Weighted cluster bounds for the t–J model on the tetramerized chain at n = 3/4

Spin-½ electrons move on an infinite one-dimensional lattice with sites A, B, C and D in each cell, and the operators c are projected so that no site is doubly occupied. Each cell's bonds, with the far end's cell offset in brackets, are of three types:
  α (in tetramers): A–B, C–D, with t = 1, J = 0.2
  β (in tetramers): B–C, with t = 1, J = 0.2
  γ (between tetramers): D–A(1), with t = 0.8, J = 0.13
Each site has two bonds.

  H = Σ_bonds [−t T_ij + J(S_i·S_j − (1/4) n_i n_j)],

with T_ij = Σ_σ (c†_iσ c_jσ + h.c.), n_i = n_i↑ + n_i↓ and S_i the spin at i. There are n = 3/4 electrons per site, or 3 per cell, and e is the ground-state energy per site. How well do clusters of 2 to 10 sites bound e from below?

Bounds are rounded outwards (lower ones down, upper ones up). Unless stated otherwise, gaps and percentages come from the printed numbers.

Single bonds. Sharing each site's terms equally among its bonds writes H − μ Σ n_i, with μ = 1.6, as a sum of two-site operators h.
  α, 2 per cell (1 = A, 2 = B): h = −T_12 + 0.2 S_1·S_2 − 0.05 n_1 n_2 − 0.8(n_1 + n_2). With N = 0 to 2 electrons the lowest levels are 0, −1.8 and −1.8.
  β, 1 per cell (1 = B, 2 = C): the same h as α.
  γ, 1 per cell (1 = D, 2 = A): h = −0.8 T_12 + 0.13 S_1·S_2 − 0.0325 n_1 n_2 − 0.8(n_1 + n_2). The levels are 0, −1.6 and −1.73.
A cell has ⟨Σ n_i⟩ = 3, so e ≥ [2 × (−1.8) − 1.8 − 1.73 + 1.6 × 3]/4 = −0.5825.

Upper bounds come from trial states. Uncorrelated sites, filled at random, have energy about −0.02566. A Fermi sea with one fixed spin direction on each site (a net spin of 0.38 per site) gives e ≤ −0.43189. Matrix-product states of bond dimension 16, 40 and 100 give e ≤ −0.49562, −0.49598 and −0.49603. A gap is the distance from a lower bound to −0.49603, relative to the energy −0.02566 + 0.49603 = 0.47037 gained over the uncorrelated sites.

Anderson's clusters. Averaging a ground state over the lattice's symmetries keeps its energy and gives equivalent terms equal means. The equivalent sites are A ~ D and B ~ C. So if a cluster operator h has the same total coefficient, for each type of term, as one cell of H − μ Σ n_i, then 4e − 3μ = ⟨h⟩, which is at least the lowest level λ of h over all sectors of particle number and Sᶻ. Each bound has its own best μ, and a cluster's means refer to a mixture of the lowest states of h with the right density. Several clusters (I, II, …) may share h, and then their λ add. In equal sharing, each of them counts once for every symmetric copy that it has per cell. The table gives the lower bound on e when each total is shared equally, and when the shares are optimized. Sites are named by position, so B1 is site B of cell 1.
row | sites | bonds | largest sector | equal weights | optimized | gap | seconds
(a) | A0 B0 C0; C0 D0 A1 | 1α 1β; 1α 1γ | 6 | −0.58133 | −0.55569 | 13% | <0.1
(b) | B0 C0 D0 A1 | 1α 1β 1γ | 12 | −0.62982 | −0.54559 | 11% | <0.1
(c) | A0 B0 C0 D0 A1 | 2α 1β 1γ | 30 | −0.53120 | −0.51991 | 5.1% | <0.1
(d) | B0 C0 D0 A1 B1 C1 | 2α 2β 1γ | 90 | −0.53255 | −0.51320 | 3.7% | <0.1
(e) | A0 B0 C0 D0 A1 B1 C1 | 3α 2β 1γ | 210 | −0.52762 | −0.50765 | 2.5% | 0.4
(f) | A0 B0 C0 D0 A1 B1 C1 D1 | 4α 2β 1γ | 560 | −0.53014 | −0.50764 | 2.5% | 0.5
(g) | A0 B0 C0 D0 A1 B1 C1 D1 A2 | 4α 2β 2γ | 1680 | −0.51582 | −0.50313 | 1.5% | 2
(h) | B0 C0 D0 A1 B1 C1 D1 A2 B2 C2 | 4α 3β 2γ | 4200 | −0.51770 | −0.50159 | 1.2% | 6
With equal weights (b), (d), (f) and (h) each lose to some smaller cluster. Optimized, (d) with 6 sites beats every equal-weight row.

Number the sites as listed, from 1. Row (a) has bonds α 12, β 23 in I and α 12, γ 23 in II. Its optimized weights, at μ = 1.67, round to
  h on I = −1.08 T_12 − T_23 + 0.23 S_1·S_2 + 0.2 S_2·S_3 − 0.02 n_1 n_2 − 0.05 n_2 n_3 − 1.07 n_1 − 1.71 n_2 − 0.91 n_3.
  h on II = −0.92 T_12 − 0.8 T_23 + 0.17 S_1·S_2 + 0.13 S_2·S_3 − 0.08 n_1 n_2 − 0.0325 n_2 n_3 − 1.53 n_2 − 0.74 n_3 − 0.72 n_1.
With 0, 1, 2, … electrons the lowest levels are about 0.00, −2.87, −3.979, −3.976 on I; 0.00, −2.41, −3.254, −3.254 on II. The proved minima give e ≥ [−3.97933 − 3.25448 + 1.67 × 3]/4 ≥ −0.55596. A separate certificate, not shown, has less rounded coefficients, and its own minima over all particle numbers give −0.55569.

Row (c) has bonds α 12 34, β 23, γ 45. Its optimized weights, at μ = 1.04, round to
  h = −0.74 T_12 − 1.26 T_34 − T_23 − 0.8 T_45 + 0.08 S_1·S_2 + 0.32 S_3·S_4 + 0.2 S_2·S_3 + 0.13 S_4·S_5 − 0.06 n_1 n_2 − 0.04 n_3 n_4 − 0.05 n_2 n_3 − 0.0325 n_4 n_5 − 0.36 n_1 − 1.34 n_4 − 0.38 n_5 − 0.89 n_2 − 1.19 n_3.
The levels are about 0.00, −2.93, −4.56, −5.197, −5.201, −4.69. The proved minimum gives e ≥ [−5.20056 + 1.04 × 3]/4 = −0.52014. A separate certificate with less rounded coefficients gives −0.51991.

Row (d) has bonds α 23 45, β 12 56, γ 34. Its optimized weights, at μ = 1.25, round to
  h = −2(T_23 + T_45)/2 − (T_12 + T_56)/2 − 0.8 T_34 + 0.4(S_2·S_3 + S_4·S_5)/2 + 0.2(S_1·S_2 + S_5·S_6)/2 + 0.13 S_3·S_4 − 0.1(n_2 n_3 + n_4 n_5)/2 − 0.05(n_1 n_2 + n_5 n_6)/2 − 0.0325 n_3 n_4 − 2.5(n_3 + n_4)/2 − 0.65(n_1 + n_6)/2 − 1.85(n_2 + n_5)/2.
The levels are about 0.00, −2.66, −4.53, −5.36, −5.804, −5.802, −5.53. The proved minimum gives e ≥ [−5.80353 + 1.25 × 3]/4 ≥ −0.51339. A separate certificate with less rounded coefficients gives −0.51320.

Row (e) has bonds α 12 34 56, β 23 67, γ 45. In its certificate, at μ = 1.24, h is the sum over rows of the coefficient times the average of the operators.
operators | equal share | mean at equal shares (uncertified) | optimized coefficient, rounded
T_ij on α bonds, total −2:
  T_12 | 1/3 | 0.41 | −0.31
  T_34 | 1/3 | 0.47 | −1
  T_56 | 1/3 | 0.58 | −0.69
T_ij on β bonds, total −1:
  T_23 | 1/2 | 0.55 | −0.71
  T_67 | 1/2 | 0.36 | −0.29
S_i·S_j on α bonds, total 0.4:
  S_1·S_2 | 1/3 | −0.37 | 0.08
  S_3·S_4 | 1/3 | −0.20 | 0.2
  S_5·S_6 | 1/3 | −0.16 | 0.12
n_i n_j on α bonds, total −0.1:
  n_1 n_2 | 1/3 | 0.55 | −0.04
  n_3 n_4 | 1/3 | 0.45 | −0.04
  n_5 n_6 | 1/3 | 0.39 | −0.02
S_i·S_j on β bonds, total 0.2:
  S_2·S_3 | 1/2 | −0.14 | 0.16
  S_6·S_7 | 1/2 | −0.35 | 0.04
n_i n_j on β bonds, total −0.05:
  n_2 n_3 | 1/2 | 0.41 | 0
  n_6 n_7 | 1/2 | 0.59 | −0.05
n_i on A and D, total −2.48:
  n_1 | 1/3 | 0.86 | −0.18
  n_4 | 1/3 | 0.73 | −1.25
  n_5 | 1/3 | 0.68 | −1.05
n_i on B and C, total −2.48:
  n_2 | 1/4 | 0.69 | −0.63
  n_3 | 1/4 | 0.70 | −1.07
  n_6 | 1/4 | 0.70 | −0.61
  n_7 | 1/4 | 0.89 | −0.17
The terms that leave no choice add −0.8 T_45 + 0.13 S_4·S_5 − 0.0325 n_4 n_5.
The levels are about 0.00, −2.57, −4.21, −5.13, −5.57, −5.751, −5.750, −5.48. The proved minimum gives e ≥ [−5.75089 + 1.24 × 3]/4 ≥ −0.50773. A separate certificate with less rounded coefficients gives −0.50765. Equal weights let ⟨S_2·S_3⟩ exceed ⟨S_6·S_7⟩ by 0.21, and the optimum brings both to about −0.22.

Reweighting (e) gains 0.01997, or 63% of its gap at equal weights. By the unrounded bounds of separate runs, reweighting only n_i gives 74% of that gain, only n_i n_j gives 53%, only T_ij gives 34% and only S_i·S_j gives 19%. Reweighting all but n_i gives 78%, all but n_i n_j gives over 99%, all but T_ij gives 93% and all but S_i·S_j gives 92%.

The gap 0.01162 of (e) splits among the terms of H by the difference of their uncertified means:
term | coefficient per site | mean in the bound | in the best trial state | part of the gap
T_ij on α bonds | −0.5 | 0.4642 | 0.4543 | 0.0050
T_ij on β bonds | −0.25 | 0.5211 | 0.5561 | −0.0088
T_ij on γ bonds | −0.2 | 0.3903 | 0.3249 | 0.0131
S_i·S_j on α bonds | 0.1 | −0.2530 | −0.2449 | 0.0008
n_i n_j on α bonds | −0.025 | 0.5086 | 0.5098 | −0.00003
S_i·S_j on β bonds | 0.05 | −0.2201 | −0.1954 | 0.0012
n_i n_j on β bonds | −0.0125 | 0.4572 | 0.4249 | 0.0004
S_i·S_j on γ bonds | 0.0325 | −0.2419 | −0.2359 | 0.0002
n_i n_j on γ bonds | −13/1600 | 0.5643 | 0.6009 | −0.0003

Result: −0.50159 ≤ e ≤ −0.49603, a gap of 1.2%. The lower bound comes from row (h), by a separate certificate that is not shown. The best mean-field energy found, −0.43189, is too high by 0.06414 to 0.06970.